The order of the levels of the Cornell potential for bottomonium

In the continuum in three dimensions, H = −0.2∇² + V(r), in GeV and GeV⁻¹, for two quarks of mass 5, with V(r) = −0.25/r + 0.15r. A level's label starts with its number of radial nodes plus one. In what order do the lowest levels come, and how short a proof does each step have?

Bounds are rounded outwards (lower ones down, upper ones up), and each staircase's heights away from the curve that it bounds, sometimes with an extra margin. Gaps between levels come from the printed numbers.

At a fixed energy ε, w = √r times the radial function obeys w″ = Qw in the variable ln r, with Q = (ℓ + ½)² + 5r²(V − ε). By Sturm's theorem its zeros count the sector's levels below ε, and raising Q can only remove zeros. So a staircase above Q can prove that one level is below ε, and a staircase below Q that the next is above. The table lists consecutive levels from a validated integration, with the running number of states, not counting spin. It then gives the uncertified kinetic energy, the gap to the next level, between the middles of their intervals and relative to the lower one's kinetic energy, a separating ε, and the fewest steps found for the two staircases, with at most 60 each and round radii.

level | E between | states | ⟨T⟩ | gap | ε | steps
1s | 0.1619 and 0.1620 | 1 | 0.230 | 117% | 0.35 | 5 + 3
1p | 0.4311 and 0.4312 | 4 | 0.232 | 44% | 0.48 | 11 + 15
2s | 0.5331 and 0.5332 | 5 | 0.278 | 28% | 0.59 | 18 + 13
1d | 0.6101 and 0.6102 | 10 | 0.266 | 37% | 0.66 | 9 + 13
2p | 0.7094 and 0.7095 | 13 | 0.304 | 17% | 0.74 | 27 + 12
1f | 0.7597 and 0.7598 | 20 | 0.304 | 13% | 0.772 | 27 + 53
3s | 0.7994 and 0.7995 | 21 | 0.344 | 15% | 0.83 | 47 + 26
2d | 0.8524 and 0.8525 | 26 | 0.337 | 12% | 0.881 | 25 + 19
1g | 0.8933 and 0.8934 | 35 | 0.341 | – | – | –

Two of these pairs of staircases are written out below. On a step of height ±k², let a be k times its length in ln r. Then y = w′/w becomes k(y + k tanh a)/(k + y tanh a) for +k², and k(y − k tan a)/(k + y tan a) for −k². A finite first step starts w at y = k, and the last step adds a zero if it's entered with y < −k. A wall is an infinitely high step, which starts w at zero or ends the count. Each row gives the radius where a step ends, its height (proved in interval arithmetic), a, the new y and the zeros so far. The proof itself uses unrounded a and y.

For 1p < 0.48, Q = 0.05(45 − 25r − 48r² + 15r³), and a staircase above Q must give at least one zero:
r | height | a | y | zeros
0.56 | 2.26 | – | 1.503 | 0
0.86 | 0.93 | 0.4137 | 1.168 | 0
1.1 | −0.12 | 0.08526 | 0.8837 | 0
1.35 | −1.03 | 0.2078 | 0.5658 | 0
1.6 | −1.96 | 0.2379 | 0.2062 | 0
1.9 | −2.82 | 0.2886 | −0.2821 | 0
2.8 | −3.6 | 0.7357 | −2.311 | 0
3.3 | −1.05 | 0.1684 | −4.030 | 0
4 | 6.86 | 0.5039 | −9.885 | 0
5.5 | 47.56 | 2.196 | 7.926 | 1
∞ | wall | – | – | 1

For 2s > 0.48, Q = 0.05(5 − 25r − 48r² + 15r³), and a staircase below Q must give at most one zero:
r | height | a | y | zeros
0.064 | 0.16 | – | 0.4000 | 0
0.15 | 0.01 | 0.08518 | 0.3049 | 0
0.24 | −0.18 | 0.1994 | 0.1913 | 0
0.33 | −0.4 | 0.2014 | 0.05860 | 0
0.42 | −0.65 | 0.1944 | −0.09875 | 0
0.52 | −0.95 | 0.2082 | −0.3113 | 0
0.63 | −1.31 | 0.2196 | −0.6034 | 0
0.76 | −1.76 | 0.2489 | −1.064 | 0
0.91 | −2.31 | 0.2738 | −1.855 | 0
1.15 | −3.23 | 0.4207 | −4.940 | 0
3.1 | −6.21 | 2.471 | −1.152 | 1
3.6 | −4.35 | 0.3119 | −2.220 | 1
4.1 | −0.37 | 0.07911 | −3.192 | 1
4.8 | 6.47 | 0.4009 | −4.258 | 1
∞ | 21.89 | – | k ≈ 4.679 | 1

For 1d < 0.66, Q = 6.25 − 1.25r − 3.3r² + 0.75r³, and a staircase above Q must give at least one zero:
r | height | a | y | zeros
1.2 | 6.26 | – | 2.502 | 0
1.65 | 1.3 | 0.3631 | 1.644 | 0
2.05 | −1.42 | 0.2587 | 0.9732 | 0
2.45 | −3.71 | 0.3433 | 0.2411 | 0
3.7 | −5.56 | 0.9721 | −2.796 | 0
4.2 | −1.64 | 0.1623 | −4.678 | 0
4.9 | 9.13 | 0.4658 | −10.29 | 0
6.6 | 69.88 | 2.490 | 9.547 | 1
∞ | wall | – | – | 1

For 2p > 0.66, Q = 0.05(45 − 25r − 66r² + 15r³), and a staircase below Q must give at most one zero:
r | height | a | y | zeros
0.47 | 1 | – | 1.000 | 0
0.66 | 0.2 | 0.1518 | 0.7984 | 0
0.82 | −0.6 | 0.1681 | 0.5676 | 0
0.99 | −1.5 | 0.2307 | 0.2524 | 0
1.15 | −2.5 | 0.2369 | −0.1245 | 0
1.35 | −3.7 | 0.3084 | −0.7528 | 0
1.6 | −5.2 | 0.3874 | −1.945 | 0
1.9 | −6.9 | 0.4514 | −5.022 | 0
4 | −11 | 2.469 | −1.079 | 1
4.5 | −7.6 | 0.3247 | −2.312 | 1
5.1 | −1.9 | 0.1725 | −3.606 | 1
5.9 | 9.5 | 0.4491 | −4.549 | 1
∞ | 34 | – | k ≈ 5.831 | 1